Temple and Schur bounds for Ni₃Mn as a cubane

Sites 1, 2, 3 are Ni²⁺ (s = 1); site 4 is Mn²⁺ (s = 5/2). H = Σ J Sᵢ·Sⱼ over 6 bonds (model values, cm⁻¹):
J = 12 on 1–4, 3–4
J = 10 on 1–2, 1–3, 2–3
J = 8 on 2–4
Bound E(S), the lowest energy of total spin S, and find the ground state's spin.

Bounds are rounded outwards (lower ones down, upper ones up), and the squared elements w and the terms of Schur's sum are rounded up. Errors and differences come from the printed numbers.

With S(…) summing spins, H is H₀ = 10 S₁·S₃ + 12 S(1,3)·S₄ + 8 S(1,3,4)·S₂ plus V = 2 S₁·S₂ + 2 S₂·S₃. If S(1,3) and S(1,3,4) have spins a and b, H₀ has Kambe's levels ε = −a(a+1) + 2 b(b+1) + 4 S(S+1) − 80.5. Piece by piece,
  2 S₂·S(1,3) ≥ −2×1×(2 + 1) = −6
So V ≥ −6.

By Weyl, a sector's nth level is at least its nth ε − 6; ρ is this bound for n = 2. Its first Kambe state has ⟨H⟩ = η ≥ E, where each bond of V adds J × projection factors × the dot product of the groups it joins. V's squared elements w to other states follow from 6j symbols, and only nonzero ones are listed. Temple gives E ≥ η − Σw/(ρ − η) if η < ρ. The Schur complement gives E ≥ L if L < ρ and Σ w/(ε − 6 − L) ≤ η − L.

S = 1/2, 3 multiplets: (a, b) = (2, 1/2) at ε = −82, (2, 3/2) at −76, (1, 3/2) at −72.
  η = −82 + 2×(−2/3)×(−1) + 2×(−2/3)×(−1) = −238/3, between −79.334 and −79.333, and ρ = −82.
  To (2, 3/2) at −76: w = (2 + 2)²×7/18 < 6.223
  Temple fails, as η ≥ ρ.
  Schur: L = −83.5 works, as 6.223/1.5 ≤ 4.149 ≤ 4.166.

S = 3/2, 6 multiplets: (a, b) = (2, 1/2) at ε = −70, (2, 3/2) at −64, (1, 3/2) at −60, (2, 5/2) at −54, …
  η = −70 + 2×(−2/3)×(1/2) + 2×(−2/3)×(1/2) = −214/3, between −71.334 and −71.333, and ρ = −70.
  To (2, 3/2) at −64: w = (2 + 2)²×35/36 < 15.56
  Temple: E ≥ −71.334 − 15.56/1.333 ≥ −83.01, worse than Weyl's −76.
  Schur: L = −74.67 works, as 15.56/4.67 ≤ 3.332 ≤ 3.336.

Diagonalization certifies −80.82843 ≤ E(1/2) ≤ −80.82842. Errors from that upper end, relative to η − E ≈ −79.333 + 80.82842 = 1.49542, with Schur and Ritz keeping the lowest Kambe states exactly:
  Weyl: ≥ −88 (480%)
  1 state: ≥ −83.5 (179%), ≤ −79.333 (100%)
  2 states: ≥ −80.82843 (<0.01%), ≤ −80.82842 (<0.01%)

For other spins Weyl gives E(5/2) ≥ −50 from (2, 3/2), E(7/2) ≥ −12 from (2, 5/2), E(9/2) ≥ 38 from (2, 7/2), and no less for the rest. So S = 1/2 is lowest, by between −74.67 + 80.82842 = 6.15842 and −71.333 + 80.82843 = 9.49543 cm⁻¹.